Size consistency of a 2-RDM bound: the out-of-plane π electrons of the cyanomethyl radical with its C1–H4 and C1–H5 bonds stretched to 1.45 Å, far from one C–O σ bond and two unpaired electrons of triplet N-methylacetamide with its C3–O bond stretched to 1.45 Å

A. The cyanomethyl radical (C₂H₂N, SMILES [CH2]C#N, with its heavy atoms numbered from the left), with its C1–H4 and C1–H5 bonds stretched from 1.07 to 1.45 Å. Bond lengths in Å: C2–N 1.16. We keep 3 electrons in 3 atom-centred combinations of ROHF/cc-pVDZ orbitals of the doublet, and freeze the other 18. They are 1 = p(C1), 2 = p(C2), 3 = p(N).

B. Triplet N-methylacetamide (C₃H₇NO, SMILES CNC(C)=O, with its heavy atoms numbered from the left), with its C3–O bond stretched from 1.28 to 1.45 Å. We keep 4 electrons in 4 localized ROHF/6-31G orbitals of the triplet, and freeze the other 36. Filled in the mean field: 4 = σ(C3–O). Half filled: 5 = p(O), 6 = sp(C3). Empty: 7 = σ*(C3–O).

H = Σ h_pq E_pq + ½ Σ (pq|rs)(E_pq E_rs − δ_qr E_ps), where E_pq = a_p†a_q + b_p†b_q, and a and b annihilate up and down electrons. Our bounds are for this finite model, defined by these rounded integrals, with h_pq = h_qp, (pq|rs) = (qp|rs) = (rs|pq) and all others zero. All energies are in millihartree.
h11 = −923, h22 = −1092, h33 = −1069, h44 = −2779, h55 = −2167, h66 = −1581, h77 = −1659, h12 = −141, h13 = 35, h23 = −193, h45 = −2, h46 = 28, h47 = 172, h56 = −10, h57 = −2, h67 = −84
(11|11) = 589, (11|22) = 331, (11|33) = 203, (22|22) = 651, (22|33) = 385, (33|33) = 735, (44|44) = 789, (44|55) = 634, (44|66) = 444, (44|77) = 670, (55|55) = 787, (55|66) = 330, (55|77) = 537, (66|66) = 566, (66|77) = 485, (77|77) = 649
(12|12) = 5, (13|13) = 1, (23|23) = 8, (45|45) = 50, (46|46) = 22, (47|47) = 176, (56|56) = 4, (57|57) = 24, (67|67) = 35
(11|12) = −1, (11|13) = 8, (11|23) = −10, (22|12) = −8, (22|13) = −2, (22|23) = −8, (33|12) = −13, (33|13) = 11, (33|23) = −9, (44|45) = 1, (44|46) = −23, (44|47) = −86, (44|57) = 1, (44|67) = 39, (55|45) = 3, (55|46) = −35, (55|47) = −174, (55|57) = 6, (55|67) = 38, (66|45) = −2, (66|46) = 29, (66|47) = 79, (66|56) = 1, (66|57) = −3, (66|67) = 1, (77|45) = −2, (77|46) = −12, (77|47) = −8, (77|67) = 14
(12|13) = −1, (12|23) = −1, (13|23) = −1, (45|46) = 1, (45|47) = −2, (45|56) = −5, (45|57) = −30, (45|67) = 1, (46|47) = 28, (46|57) = −1, (46|67) = 13, (47|57) = −4, (47|67) = −20, (56|57) = 3, (57|67) = 1

A and B are so far apart that they don't interact, but we treat them as one system, with one electron removed, so N = 6. Does the error of a lower bound add over the two, and how cheaply can we bound the energy E of the lowest singlet to within 0.7, using no density matrix that covers a whole molecule? The variational 2-RDM (two-electron reduced density matrix) lower bound, or bootstrap, is a semidefinite program. Its unknowns are the one- and two-body moments (expectation values), and it minimizes ⟨H⟩ under conditions that the true state meets. The moments that it finds, the minimizer, need not be those of any state. They can be taken real, and averaged over spin rotations, the changes of orbitals' signs that leave H unchanged and a common phase of A's orbitals. We start with the sum rules ⟨N⟩ = 6, ⟨E_pq N⟩ = 6⟨E_pq⟩ and ⟨S²⟩ = 0, and with ⟨O†O⟩ ≥ 0 for every O that removes two electrons (the P condition), adds two (Q) or moves one (G). At each step we try further conditions, going on to larger ones, up to a limit, if none gains much. We shortlist them by their results, and from that list keep the cheapest that meets the target, or else the cheapest that gains at least nine tenths as much as the best.

For orbital 1, say, n1 = E11, m1 = 2 − n1, q1 = n1 − 1, S1 is its spin, and z1, s1 and d1 project on zero, single and double occupation. A configuration lists the number of electrons in each orbital. The upper bound comes from a trial state, here the lowest singlet eigenvector, at −8273.67. Its main configurations, with their weights rounded down, are 1112100 58.0%, 1022100 14.6%, 1202100 10.5%, 0212100 6.3%, 2012100 4.2%, 0122100 2.5%. Numbers are computed in floating point unless they are called proved. Proved bounds are rounded outwards. Unproved energies and gains can be off by 1 in their last digit, as we round them so that they add up. Working uses the printed numbers, an expectation value given without working uses the unrounded moments, and a 0 may be a small number rounded.

The best way to share the electrons is A with 3 electrons and spin ½, at −2523.93, and B with 3 electrons and spin ½, at −5749.74. On each alone, P, Q and G leave gaps of 1.15 and 1.63, which add up to 2.78. H has no terms that link A and B, so equally good minimizers can differ in the moments that do, and a difference or violation there may cost no energy.

Step 1. P, Q and G give −8336.75, which leaves a gap of 63.08. We show a few of the moments, rounded, in units of 10⁻³. We mostly pick ones that differ a lot from the trial state's, or that a test below depends on.
moment | meaning | trial state | minimizer
n6 | electrons in sp(C3) of B | 8 | 405
q1 | excess electrons in p(C1) of A | −37 | −249
q3 | excess electrons in p(N) of A | 57 | −109
q5 | excess electrons in p(O) of B | −2 | 56
q5n6 | excess electrons in p(O) of B times electrons in sp(C3) of B | −2 | −101
S5·S6 | spin correlation of p(O) of B and sp(C3) of B | −1 | −225
E21 | an electron from p(C1) of A to p(C2) of A | 472 | 541
Against the trial state, the minimizer changes the terms of H that move no electrons by −83.0. Among the others, it saves most on moving an electron from p(C1) of A to p(C2) of A (−18.4), then an electron from σ(C3–O) of B to σ*(C3–O) of B (−15.3).

From the trial state to the minimizer, A's mean number of electrons goes 3.0000 → 2.5459, its variance 0.0000 → 0.0396 and its squared spin 0.7500 → 0.4981. A's energy changes by +140.417, and B's by −203.494.

At each step we separately build a bound on each molecule's own energy, and may reserve a numbered test for one of them, even if other kinds of test promise more. To find the other numbered tests, we scan thousands of simple inequalities at the minimizer, and pick a few that it breaks, favouring short ones with a large estimated gain.

(1) X = −q1 − q2 − q3, or 3 less the electrons in molecule A, takes integer values, so X² ≥ X.
⟨X⟩ = ⟨−q1 − q2 − q3⟩ = −(−249) − (−96) − (−109) = 454
⟨X²⟩ = ⟨3 − s1 − s2 − s3 + 2 q1q2 + 2 q1q3 + 2 q2q3⟩ = 3000 − 705 − 602 − 740 + 2(−177) + 2(44) + 2(−221) = 245
⟨½X(X − 1)⟩ = ½(245) − ½(454) = −104.5, which is impossible. The trial state gives 0.

(2) An odd number of electrons in σ(C3–O) of B, sp(C3) of B and σ*(C3–O) of B leaves a net spin. With Y = m4 − 2 q5 − n6 − n7 + 1 and T = S4 + S6 + S7, Y + 2Tz is odd, so its square is at least 1, and averaging over rotations gives 3Y² + 4T² ≥ 3.
⟨Y²⟩ = ⟨5 + 3 m4 − 4 q5 − n6 − n7 + 2 z4 − 4 s5 + 2 d6 + 2 d7 − 4 m4q5 − 2 m4n6 − 2 m4n7 + 4 q5n6 + 4 q5n7 + 2 n6n7⟩ = 5000 + 3(48) − 4(56) − 405 − 40 + 2(14) − 4(925) + 2(3) + 2(16) − 4(−5) − 2(46) − 2(69) + 4(−101) + 4(6) + 2(12) = 275
⟨T²⟩ = ⟨¾ s4 + ¾ s6 + ¾ s7 + 2 S4·S6 + 2 S4·S7 + 2 S6·S7⟩ = ¾(19) + ¾(399) + ¾(9) + 2(−17) + 2(−6) + 2(−7) ≈ 260
⟨3Y² + 4T² − 3⟩ = 3(275) + 4(260) − 3000 = −1135, which is impossible. The trial state gives 51.

(3) Let F be the part of H on molecule B.
Diagonalizing it for each number of electrons and spin that can occur there, and rounding down to eighths, shows that F is at least: (0, 0) 0, (1, ½) −2806.25, (2, 0) −4796, (2, 1) −4363.125, (3, ½) −5749.75, (3, 3/2) −5210.375, (4, 0) −6121.875, (4, 1) −6125.125, (4, 2) −5397, (5, ½) −6005.25, (5, 3/2) −5639.75, (6, 0) −5468.5, (6, 1) −4982.625, (7, ½) −3956.875, (8, 0) −1803.
With X = n4 + n5 + n6 + n7 − 3, it follows that F ≥ L = −5750.125 − 375 X. This is a subsystem constraint.
As plain numbers, the minimizer has ⟨F⟩ = −5953.24 and ⟨X⟩ = 0.4541, so ⟨F − L⟩ = −5953.24 + 5750.125 + 375(0.4541) ≈ −32.83, which is impossible. The trial state gives 0.38.

Erdahl's T1 condition is ⟨O†O + OO†⟩ ≥ 0 for any sum O of products of three annihilators. The three-body terms cancel. T2 is like T1, but for products of a creator followed by two annihilators. Braces limit O to some orbitals. Three sets in braces give the orbitals for each of O's three factors. Doublet or quartet limits O to that spin. The Brillouin conditions are ⟨[H, E_pq]⟩ = 0, which holds in any eigenstate.
A condition's cost is its number of Lagrange multipliers: one for an equation or inequality, and r(r + 1)/2 for each spin block with r rows, which makes 3724 for P, Q and G. Its least eigenvalue is that of its matrix at the current minimizer, in the moments' units, with a row for each distinct product of operators. Its gain is the rise in the bound when we add it and solve again.
We usually include T1 or T2 on one whole molecule, drawn at random. To search for good orbitals for another condition, we estimate the gains of many choices, solve with up to three of the most promising, and list the best. Other candidates may just take the orbitals of a numbered test. In all we solve with 18 conditions, and list 10.
condition | cost | least eigenvalue | gain
(3) alone | 1 | – | 30.10
(2) alone | 1 | – | 7.81
(1) alone | 1 | – | 56.11
Brillouin conditions | 21 | – | 0.00
(1) for every choice of orbitals | 35 | – | 56.13
T1 on {1,2,3} | 37 | −57 | 33.95
quartet T2 on {1,2,3} | 45 | −11 | 2.46
quartet T2 on {1,2,3,5,6}†{1,3}{2,3} | 120 | −49 | 8.00
T2 on {5,6}†{1,2}{2,3} | 126 | −49 | 6.21
T1 on {4,5,6,7} | 220 | −54 | 19.48
Nothing comes from the Brillouin conditions, since P, Q and G are the same in any orbitals, so that no rotation of the minimizer can lower its energy. We keep (1) alone, and the gap falls to 6.97.

Step 2. The unit is now 10⁻⁴.
moment | meaning | trial state | minimizer
n6 | electrons in sp(C3) of B | 76 | 2442
S1·S3 | spin correlation of p(C1) of A and p(N) of A | 1227 | 576
S1·S7 | spin correlation of p(C1) of A and σ*(C3–O) of B | 20 | 66
S5·S6 | spin correlation of p(O) of B and sp(C3) of B | −11 | −1773
E21 | an electron from p(C1) of A to p(C2) of A | 4721 | 5049

A's mean number of electrons goes 3.0000 → 2.7584, its variance 0.0000 → 0.1832 and its squared spin 0.7500 → 0.5437. A's energy changes by +87.673, and B's by −94.647.

(4) An odd number of electrons in molecule A leaves a net spin. With Y = q1 + q2 + q3 and T = S1 + S2 + S3, Y + 2Tz is odd, so 3Y² + 4T² ≥ 3.
⟨Y²⟩ = ⟨3 − s1 − s2 − s3 + 2 q1q2 + 2 q1q3 + 2 q2q3⟩ = 30000 − 7521 − 6334 − 7012 + 2(−1043) + 2(8) + 2(−2324) = 2415
⟨T²⟩ = ⟨¾ s1 + ¾ s2 + ¾ s3 + 2 S1·S2 + 2 S1·S3 + 2 S2·S3⟩ = ¾(7521) + ¾(6334) + ¾(7012) + 2(−1902) + 2(576) + 2(−3781) ≈ 5436
⟨3Y² + 4T² − 3⟩ = 3(2415) + 4(5436) − 30000 = −1011, which is impossible. The trial state gives 0.

(5) The spin of p(C1) of A can couple to σ*(C3–O) of B only while that holds one electron, and S1·S7 is −¾ in a singlet and ¼ in a triplet. So S1·S7 ≤ ¼ s7.
⟨¼ s7 − S1·S7⟩ = ¼(67) − 66 ≈ −49, which is impossible. The trial state gives 8.3.

We can ask that a few orbitals have a positive reduced density matrix, with only the electron numbers and spins that the other orbitals can complete. Its higher moments are new unknowns, shared with any other condition on those orbitals. A density matrix has a row for each allowed state. Higher moments are chosen to make the least eigenvalue as large as possible, even where kept conditions share them.
We solve with 15 conditions, and list 8.
condition | cost | least eigenvalue | gain
(4) alone | 1 | – | 0.40
density matrix of {1,7} | 15 | −24 | 0.19
(1) for every choice of orbitals | 35 | – | 0.02
T1 on {1,2,3} | 37 | −118 | 1.78
quartet T2 on {1,2,3} | 45 | −151 | 1.55
T2 on {1,2,3}†{1}{2,3} | 99 | −144 | 0.96
T1 on {4,5,6,7} | 220 | −60 | 4.04
T2 on {1,2,3} | 423 | −161 | 2.60
The last addition has cut the gain of (1) for every choice of orbitals from 56.13 to 0.02. We keep T1 on {4,5,6,7}, and the gap falls to 2.93.

Step 3.
moment | meaning | trial state | minimizer
n6 | electrons in sp(C3) of B | 76 | 1102
q1 | excess electrons in p(C1) of A | −373 | −922
S5·S6 | spin correlation of p(O) of B and sp(C3) of B | −11 | −759
E21 | an electron from p(C1) of A to p(C2) of A | 4721 | 4880
E65 | an electron from p(O) of B to sp(C3) of B | 475 | 715

A's mean number of electrons goes 3.0000 → 2.8949, its variance 0.0000 → 0.0941 and its squared spin 0.7500 → 0.6687. A's energy changes by +37.19, and B's by −40.12.

We solve with 10 conditions, and list 6.
condition | cost | least eigenvalue | gain
T1 on {1,2,3} | 37 | −83 | 1.13
quartet T2 on {1,2,3} | 45 | −83 | 0.96
T2 on {2,3}†{2}{1,3} | 46 | −23 | 0.05
quartet T2 on {1,2,3}†{1,3,5}{2,3,5} | 171 | −83 | 1.19
T1 on {1,2,3,4} | 220 | −83 | 1.13
T2 on {1,2,3} | 423 | −123 | 1.90
We keep T2 on {1,2,3}, and the gap falls to 1.03.

Step 4.
moment | meaning | trial state | minimizer
d7 | σ*(C3–O) of B doubly occupied | 80 | 87
n6 | electrons in sp(C3) of B | 76 | 713
S5·S6 | spin correlation of p(O) of B and sp(C3) of B | −11 | −450
S5·S7 | spin correlation of p(O) of B and σ*(C3–O) of B | −51 | −54
E21 | an electron from p(C1) of A to p(C2) of A | 4721 | 4785
Against the trial state, the minimizer changes the terms of H that move no electrons by −3.17. Among the others, it saves most on moving an electron from p(C1) of A to p(C2) of A (−1.54).

A's mean number of electrons goes 3.0000 → 2.9346, its variance 0.0000 → 0.0611 and its squared spin 0.7500 → 0.7022. A's energy changes by +24.244, and B's by −25.278.

(6) The spin of σ*(C3–O) of B can't pair fully with σ(C3–O) of B and p(O) of B at once. They have spin j ≤ 1, and its product with a spin ½ is at least −(j + 1)/2. So S7·(S4 + S5) ≥ −s7.
⟨s7 + S4·S7 + S5·S7⟩ = 108 + (−57) + (−54) = −3, which is impossible. The trial state gives 8.4. Mixing in 3/11.4 ≈ 26% of the trial state would repair it, so alone it can close at most that much of the gap.

(7) Let F be the part of H on molecule B.
Diagonalizing it for each number of electrons and spin that can occur there shows that F is at least: (0, 0) 0, (1, ½) −2806.25, (2, 0) −4796, (2, 1) −4363.125, (3, ½) −5749.75, (3, 3/2) −5210.375, (4, 0) −6121.875, (4, 1) −6125.125, (4, 2) −5397, (5, ½) −6005.25, (5, 3/2) −5639.75, (6, 0) −5468.5, (6, 1) −4982.625, (7, ½) −3956.875, (8, 0) −1803.
With X = n4 + n5 + n6 + n7 − 3 and T = S4 + S5 + S6 + S7, it follows that F ≥ L = −5748.25 − 607 X + 233 X² − 2 T².
As plain numbers, the minimizer has ⟨F⟩ = −5775.02, ⟨X⟩ = 0.0654, ⟨X²⟩ = 0.0654 and ⟨T²⟩ = 0.7022, so ⟨F − L⟩ = −5775.02 + 5748.25 + 607(0.0654) − 233(0.0654) + 2(0.7022) ≈ −0.91, which is impossible. The trial state gives 0.01.

We solve with 15 conditions, and list 9.
condition | cost | least eigenvalue | gain
(6) alone | 1 | – | 0.00
(7) alone | 1 | – | 0.79
T1 on {1,2,3} | 37 | −9.5 | 0.21
quartet T2 on {5,6,7} | 45 | −5.2 | 0.02
quartet T2 on {4,5}†{4,6,7}{5,6,7} | 78 | −3.6 | 0.03
density matrix of {4,5,7} | 105 | −0.49 | 0.25
quartet T2 on {1,2,3}†{1,3,5}{2,3,5} | 171 | −14 | 0.00
T2 on {4,7}†{4,5,7}{4,5,7} | 192 | −1.1 | 0.00
T1 on {1,2,3,5} | 220 | −9.5 | 0.21
We keep (7) alone, and the gap falls to 0.24.

In place of our additions, the density matrices of {1,2,3} and {4,5,6,7} would treat each molecule exactly, cost 1007 and leave 0.00. Since H conserves A's number of electrons, we could also fix it with further sum rules, and take the least of the bounds for all possible numbers. For those nearest the trial state's, P, Q and G alone then give −8265.10 for 2, −8276.51 for 3 and −7263.87 for 4.

T2′ extends T2 by letting each of its two squares add its own single annihilators, on any of the same orbitals, to O.
Our four additions cost 645, and meet the target. Leaving out each addition in turn would lose 40.32, 0.00, 2.19 and 0.79. So T1 on {4,5,6,7}, the costliest that the target can spare, could now be dropped, which would save 220 and leave a gap of 0.24. For comparison, P, Q and G would leave 11.64 with all of T1 at a cost of 6958, or 30.39 with all of T2′ at a cost of 74781.

For the conditions that we kept, the Lagrange multipliers write H as a constant plus terms with nonnegative expectation values (a sum-of-squares certificate, too long to print). Rounding them and the trial state, checking in exact arithmetic and rounding the result outwards proves −8273.91 ≤ E ≤ −8273.67.
Evaluating the certificate in the trial state shows where the remaining gap is, rounded so as to add up: 0.04 in P, 0.10 in G, 0.09 in T2 on {1,2,3} and 0.01 in (7). The other conditions have under 0.01 each.